Weighted clusters for the SU(3) Heisenberg model on the J₁–J₂ body-centred cubic lattice, J = (1, 1)

SU(3) spins, each with three colours, sit on the infinite J₁–J₂ body-centred cubic lattice. Its 3D cell has one site (A), and A(1,0,0) is A shifted by (1,0,0) cells. Each cell's seven bonds form two symmetry classes:
class 1, J₁ = 1: A–A(1,0,0), A–A(0,1,0), A–A(0,0,1), A–A(1,1,1) (first neighbours, making a connected net)
class 2, J₂ = 1: A–A(1,1,0), A–A(1,0,1), A–A(0,1,1) (second neighbours, making separate nets)
H = Σ J Pᵢⱼ counts each bond once. Pᵢⱼ swaps two sites' colours. Bound the ground-state energy per site, e.

Bounds are rounded outwards (lower ones down, upper ones up), and a tiny safety margin can shift even round values. Unless stated otherwise, gaps and percentages come from the printed numbers.

Let p₁, p₂ be the means of ⟨P⟩ over each class. Then e = 4p₁ + 3p₂. The contents of Young diagrams with at most three rows show 8p₁ + 6p₂ ≥ −2 on a 14-arm star. Multiplying by 0.5 gives e ≥ −1.0000.

Any state bounds e from above. These repeat a unit along the given cell vectors, perhaps with commuting or disjoint gates on top, so that interval arithmetic can evaluate them on the infinite lattice.
optimized unit | repeated by | e ≤
four unentangled spins | (1,1,2) (1,−1,0) (0,1,−1) | 0.75 + 10⁻⁶
one 10-site and one 6-site cluster | (2,2,0) (2,0,2) (0,2,2) | 0.5086
one 10-site and one 6-site cluster joined by five 3-site gates | (2,2,0) (2,0,2) (0,2,2) | 0.4223

For Anderson's cluster bound, spread one cell's total couplings, 4 for p₁ and 3 for p₂, over the matching terms in a cluster, to make an operator W. Averaged over its symmetry copies, ⟨W⟩ = e in the ground state, so e ≥ λ for its lowest eigenvalue λ. The weights can be tuned, and other terms added with weights that cancel over equivalent places, since neither changes that average. These are five of 38 clusters tried with tuned weights, each the best trade-off of bound and simplicity in its size range, except IV, picked as a weaker contrast:
I, a triangle with two of its 25 neighbours: A, A(1,0,0), A(0,0,−1), A(1,1,0), A(0,−1,−1)
II, a tetrahedron with three of its 28 neighbours: A, A(1,0,0), A(0,0,−1), A(0,−1,−1), A(−1,−1,−1), A(1,1,0), A(1,0,−1)
III, a class-1 bond with six of its 20 neighbours: A, A(1,0,0), A(0,−1,0), A(0,0,−1), A(1,1,0), A(1,0,1), A(0,−1,−1), A(1,1,1)
IV, A with eight of its 14 neighbours: A, A(1,0,0), A(−1,0,0), A(0,1,0), A(0,−1,0), A(0,0,1), A(0,0,−1), A(1,1,1), A(−1,−1,−1)
V, a triangle with eight of its 25 neighbours: A, A(1,0,0), A(0,0,−1), A(1,1,0), A(0,−1,−1), A(1,0,1), A(−1,0,−1), A(0,1,0), A(0,−1,0), A(1,1,1), A(−1,−1,−1)

The table has certified lower bounds on e, with the number of free weights in brackets. The gap is from a row's best bound to the best trial state's energy, relative to 1.9110, that state's depth below the infinite-temperature energy 7/3.
cluster | sites | bonds by class | equal weights | tuned weights | added pair terms | added three-site terms | gap | seconds
I | 5 | 6+3 | −2.6667 | −2.0001 (2) | none free | −2.0001 (4) | 127% | 0.2
II | 7 | 10+6 | −1.9810 | −1.5363 (8) | −1.5343 (9) | −1.4668 (24) | 99% | 0.5
III | 8 | 13+6 | −2.1174 | −1.1521 (2) | none free | −1.0773 (4) | 78% | 0.6
IV | 9 | 8+12 | −1.9101 | none free | none free | none free | 122% | 0.1
V | 11 | 20+11 | −1.4588 | −0.7880 (9) | −0.7842 (14) | not run | 63% | 14
On V, tuned weights close 36% of the gap from −1.4588 and added pair terms 0.20%. The 8 sites of III beat the 9 of IV by 0.8328.

Number the sites of V from 1 to 11. Each row's terms share its weight evenly.
for | terms | equal weight | mean in a ground state of that W | tuned weight
p₁ | 1–2, 1–3 | 0.4 | 0.416 | 1.141
p₁ | 1–8, 1–9, 1–10, 1–11 | 0.8 | 0.065 | 1.531
p₁ | 2–4, 2–5, 3–4, 3–5 | 0.8 | −0.276 | 0.502
p₁ | 2–6, 3–7 | 0.4 | −0.262 | 0.288
p₁ | 4–8, 4–10, 5–9, 5–11 | 0.8 | −0.379 | 0.322
p₁ | 6–9, 6–10, 7–8, 7–11 | 0.8 | −0.412 | 0.216
p₂ | 1–4, 1–5 | 6/11 | −0.163 | 1.043
p₂ | 1–6, 1–7 | 6/11 | −0.366 | 0.941
p₂ | 2–3 | 3/11 | −0.184 | 0.235
p₂ | 2–9, 2–10, 3–8, 3–11 | 12/11 | −0.271 | 0.647
p₂ | 8–10, 9–11 | 6/11 | −0.154 | 0.134
Equal weights let p₁ be −0.412 on 6–9 but 0.416 on the equivalent 1–2. Tuning gives these two terms the weights 0.054 and 0.57, and both means become −0.070 in a mixture of the tuned W's lowest states. For the Young diagrams [6,4,1], [5,4,2], [5,5,1], [6,3,2], [7,3,1], W's lowest levels are −0.7880, −0.7879, −0.7651, −0.7219, −0.7190, and no other sector goes below the least of them. With these rounded weights, interval Cholesky factorization proves W ≥ −0.7881, so e ≥ −0.7881. The table's −0.7880 comes from a separate certificate, with the weights tuned to seven decimals.

That optimum still tells apart operators that the lattice makes equivalent. Added terms equalize the sets (a) and (b) in turn.
set | added terms | mean just before its turn | weight
(a) | P on 2–8, 2–11, 3–9, 3–10 | 0.841 | −0.0853
(a) | P on 4–5 | 0.832 | −0.0576
(a) | P on 4–6, 4–7, 5–6, 5–7 | 0.865 | 0.0652
(a) | P on 8–11, 9–10 | 0.872 | 0.0777
(b) | P on 2–7, 3–6 | 0.323 | 0.0321
(b) | P on 4–9, 4–11, 5–8, 5–10 | 0.289 | −0.0138
(b) | P on 6–8, 6–11, 7–9, 7–10 | 0.258 | −0.0183
The eleven earlier weights are now 1.1595, 1.497, 0.5132, 0.3172, 0.3069, 0.2062, 1.0384, 0.9438, 0.2474, 0.6732, 0.0972. With this rounding, W ≥ −0.7842, so e ≥ −0.7842, a gain of 0.0039. With unrounded weights, the two steps bring 78% and 22% of the gain.

So −0.7842 ≤ e ≤ 0.4223, which is 0.3277 to 1.5342 below the unentangled state's 0.75.
uncertified mean | optimum of cluster V | best trial state | difference × coefficient in e
p₁ | −0.0686 | 0.0778 | 0.5856
p₂ | −0.1699 | 0.0370 | 0.6207
The last column adds up to 1.2063, which differs from cluster V's gap of 1.2065 owing to rounding.

Retuning cluster III, without added terms, at other values of J₂ gives these bounds, beside its uncertified means:
J₂ | e ≥ | p₁ | p₂
0.25 | −1.1413 | −0.34 | 0.31
0.5 | −0.9703 | −0.26 | 0.04
0.75 | −1.0103 | −0.17 | −0.14
1.25 | −1.4499 | 0.15 | −0.54
1.5 | −1.8613 | 0.16 | −0.55
2 | −2.8103 | 0.27 | −0.65
Used as a trial state at another J₂, the original ground state has energy e + (3p₂)(J₂ − 1), which can't be below that row's bound. Since e ≤ 0.4223, J₂ = 0.25 gives p₂ ≤ (−1.1413 − 0.4223)/(−2.25) ≤ 0.695.